The mixture A₂B in a two-dimensional trap, with Coulomb forces

Two bosons A of mass 1 and one particle B of mass 2 move in ℝ², each with p²/2m + ½mx² (ħ = ω = 1). A pair at distance r has V = 2/r for AA and V = 1/r for AB. E is the ground-state energy.

Bounds, including those on the pairs' levels, are rounded outwards (lower ones down, upper ones up). The gap and its percentage come from the printed numbers.

The total mass is 2 + 2 = 4. Post's identity makes H − 1 a sum of pair terms ½wp² + ½kr² + V, with k = mm′/4 and w = (m + m′)²/(4mm′). Bazley's projection certifies their levels.
pair | number | k | w | √(wk) | first order | level ≥
AA | 1 | 1/4 | 1 | 0.5000 | 0.5000 + 2.5066 | 1.9236
AB | 2 | 1/2 | 9/8 | 0.7500 | 0.7500 + 1.4472 | 1.8064
So E ≥ 1 + 1.9236 + 2 × 1.8064 = 6.5364.

The internal kinetic energy of A₂ can be reshared, since any normalized mix of pᵢ − P/N, pⱼ − P′/N′ and two species' relative momentum is conjugate to r, with P and P′ their total momenta. A share s from N bosons of total mass M gives like pairs w = 4s/M, and n unlike pairs √w = Σ√(s(N − 1)²/Mn) + √((M + M′)²/4MM′n). A gives 0.53 (was 1/2) to AA and 0.47 (was 1/2) to AB (0.14 s to optimize).
pair | w, rounded down | √(wk) | first order | level ≥
AA | 0.53 × 2 ≥ 1.0600 | 0.5148 | 0.5148 + 2.4704 | 1.9358
AB | [√(0.47 × 1/4) + √(1/2)]² ≥ 1.1022 | 0.7424 | 0.7424 + 1.4546 | 1.8005
Now E ≥ 1 + 1.9358 + 2 × 1.8005 = 6.5368.

From above take exp(−½Σar²), with a = 0.033 for AA and 0.29 for AB. A pair has ⟨r²⟩ = R and ⟨1/r⟩ = √(π/R), where R is its resistance in a network of conductances a. Modes within A have stiffness 2 × 0.033 + 1 × 0.29 = 0.356. Energies are rounded up.
pair | R | (1/2)a(1/m + 1/m′) | (1/2)kR | ⟨V⟩ | all such pairs
AA | 2/0.356 ≈ 5.618 | 0.0330 | 0.7023 | 1.4956 | 2.2309
AB | (1/2)/0.356 + 1/0.5800 ≈ 3.1286 | 0.2175 | 0.7822 | 1.0021 | 4.0036
With the centre of mass, E ≤ 7.2345.

So 6.5368 ≤ E ≤ 7.2345. The gap 0.6977 is 20% of the trial state's Σ|⟨V⟩| = 3.50, and resharing gained little. Gaussians of the unrounded widths overshoot the reshared levels by totals of 0.3564 for AA and 0.3199 for AB, leaving 0.0214 for the trial state's extra kinetic energy and rounding.

Scaling every V gives:
V for AB | A's share to AB | Post | reshared | upper
0.2/r | 0.55 | 3.948 | 3.949 | 4.012
4/r | 0.49 | 12.489 | 12.489 | 15.589